Nine spin-polarized electrons on Haldane's sphere at 2l = 16 with Coulomb repulsion in the n = 2 level

N = 9 spin-polarized electrons share the 17 orbitals of one Landau level on a sphere, a finite shell with l = 8. That is the value 2l = (5/3) N + 1 of Jain's ν = 3/5 state. With n_m the number of pairs of angular momentum 2l − m (m odd), and Haldane's pseudopotentials V_m as coefficients,
H = 0.4708 n₁ + 0.4376 n₃ + 0.379 n₅ + 0.309 n₇ + 0.2766 n₉ + 0.2581 n₁₁ + 0.2475 n₁₃ + 0.2421 n₁₅.
These are the rounded values for 1/r (in units of e²/εℓ) in the n = 2 Landau level, with r the chord in magnetic lengths ℓ and radius √6. There is no neutralizing background. Bound the ground-state energy E.

Bounds are rounded outwards (lower ones down, upper ones up), and the certificate's constant down. Gaps come from the printed numbers.

The 8 numbers n_m ≥ 0 sum to 36. Spread evenly over the pair states they give 13.353, the mean energy of all 24,310 states. The occupations 00001111111110000 of the L_z orbitals give E ≤ 13.031. An unrestricted determinant (0.1 s) gives E ≤ 13.020. The best vector in 910 occupation states (70 ms) gives E ≤ 12.926. Gaps to the best upper bound are given as shares of the 0.427 gained below that mean.

Minimizing ⟨H⟩ over mean n_m, under conditions that every state obeys, bounds E from below. The rank-k density multipole has the square G_k = 9 + 2 Σ R_k(m) n_m ≥ 0, where the 6j symbol in R_k(m) = 17(−1)^m{8 8 16−m; 8 8 k} makes it a polynomial in x = (16 − m)(17 − m)/144 − 1: R₁ = x, R₂ = (144 x² + x − 48)/95. The eight holes form h_m = n_m − (1/17) w_m ≥ 0 pairs in a channel of w_m states, so n₁ ≥ 31/17, n₃ ≥ 27/17, n₅ ≥ 23/17 and so on.
With G₁ alone, the minimum 12.521 has n₁ = 8.64 and n₇ = 27.36, where R₁ ≈ 0.667, −0.375 and G₁ = 0. Dually, with rounded multipliers, every V_m ≥ 0.3672 + 0.1553 R₁, and Σ R_k n_m ≥ −4.5, so E ≥ 36·0.3672 − 4.5·0.1553 ≥ 12.520.
With G₁ and G₂ alone, the minimum 12.541 has n₁ ≈ 9.67, n₇ ≈ 21.77 and n₉ ≈ 4.56, where R₂ ≈ 0.175, −0.296, 0.054 and G₁ = G₂ = 0. Dually, again with rounded multipliers, every V_m ≥ 0.3684 + 0.1511 R₁ + 0.0093 R₂, so E ≥ 36·0.3684 − 4.5·0.1604 ≥ 12.540.
With G₁, …, G₄ alone, the minimum 12.557 has n₁ ≈ 9.47, n₇ ≈ 24.78, n₉ ≈ 0.555 and n₁₅ ≈ 1.20, where R₄ ≈ −0.456, −0.039, −0.420, 0.861 and G₁ = G₂ = G₄ = 0.
With G₁, …, G₅ alone, the minimum 12.781 has n₁ ≈ 6.66, n₃ ≈ 6.49, n₇ ≈ 17.86, n₁₁ ≈ 4.94 and n₁₃ ≈ 0.0517, where R₅ ≈ −0.456, 0.371, −0.336, 0.431, −0.039 and G₁ = G₂ = G₄ = G₅ = 0.
Each row gives the bound, and the multipole that its minimum violates most, both from unrounded n_m.
conditions | E ≥ | gap | worst multipole | time
G_k, k ≤ 1 | 12.521 | 95% | G₅ = −17 | <1 ms
G_k, k ≤ 2 | 12.541 | 90% | G₅ = −13 | <1 ms
G_k, k ≤ 3 | 12.541 | 90% | G₅ = −13 | <1 ms
G_k, k ≤ 4 | 12.557 | 86% | G₅ = −18 | <1 ms
G_k, k ≤ 5 | 12.781 | 34% | G₈ = −6.0 | 1 ms
G_k, k ≤ 6 | 12.781 | 34% | G₈ = −6.0 | 1 ms
G_k, k ≤ 8 | 12.803 | 29% | G₁₂ = −1.0 | 2 ms
G_k, k ≤ 10 | 12.803 | 29% | G₁₂ = −1.0 | 2 ms
G_k, k ≤ 12 | 12.806 | 28% | all ≥ 0 | 2 ms
all G_k, holes | 12.811 | 27% | all ≥ 0 | 4 ms
Onsager's choice, subtracting the potential's own multipole expansion, gives 12.007 (gap 215%).

A rounded certificate for the full linear program subtracts
0.0833 G₁ + 0.0125 G₄ + 0.0133 G₅ + 0.0037 G₈ + 0.0007 G₁₃ + 0.0137 h₁₃ + 0.0178 h₁₅
from H, leaving the constant −1.01272 and pair energies ≥ 0.38397. So E ≥ 36·0.38397 − 1.01272 ≥ 12.810. The best trial state's excess of 0.116 over that sits, by unrounded values, in G₅ (30%), G₄ (28%), h₁₃ (17%), h₁₅ (11%) and G₈ (10%), with the other 4% in smaller terms. The unrounded certificate, which isn't printed, proves the stronger 12.811.

For cubic O, O†O + OO† has no three-body part, so it constrains the n_m too. Its positivity for O = a†a†a† (T1: 19 blocks up to 3×3, 40 ms) gives 12.875 (gap 12%). Adding O = a†a†a (T2: 23 blocks up to 8×8, 90 ms) gives 12.899 (gap 6.3%). In all, 12.899 ≤ E ≤ 12.926, with the lower bound from the run with T2, whose own certificate isn't printed.

The mean n_m at each optimum, and the structure factor from all the unrounded n_m (uncertified):
m | x | spread evenly | linear program | + T1, T2 | best trial
1 | 0.67 | 8.21 | 7.09 | 7.35 | 8.11
3 | 0.26 | 7.15 | 5.07 | 5.05 | 5.37
5 | −0.08 | 6.09 | 2.88 | 5.01 | 4.27
7 | −0.38 | 5.03 | 13.38 | 9.35 | 7.90
9 | −0.61 | 3.97 | 4.35 | 4.05 | 3.25
11 | −0.79 | 2.91 | 2.65 | 3.64 | 4.36
13 | −0.92 | 1.85 | 0.41 | 1.10 | 1.86
15 | −0.99 | 0.79 | 0.18 | 0.45 | 0.87
G_k/9 for k = 1, …, 12, linear program: 0, 0.05, 1.79, 0, 0, 1.14, 0.87, 0, 0.38, 1.36, 0.95, 0.13.
+ T1, T2: 0.00, 0.36, 1.27, 0.25, 0.26, 0.68, 0.78, 0.39, 0.46, 1.03, 0.69, 0.24.
Best trial: 0.00, 0.81, 0.80, 0.29, 0.29, 0.56, 0.76, 0.35, 0.39, 1.04, 0.69, 0.29.

Adding ⟨H⟩ ≤ 12.926 and extremizing each quantity proves that every ground state has 6.51 ≤ ⟨n₁⟩ ≤ 9.08, 3.98 ≤ ⟨n₃⟩ ≤ 6.61, 3.57 ≤ ⟨G₁₀⟩ ≤ 11.17 and G₁ ≤ 0.347. As L(L + 1) = 72 G₁, its angular momentum is L ≤ 4, out of a possible 36.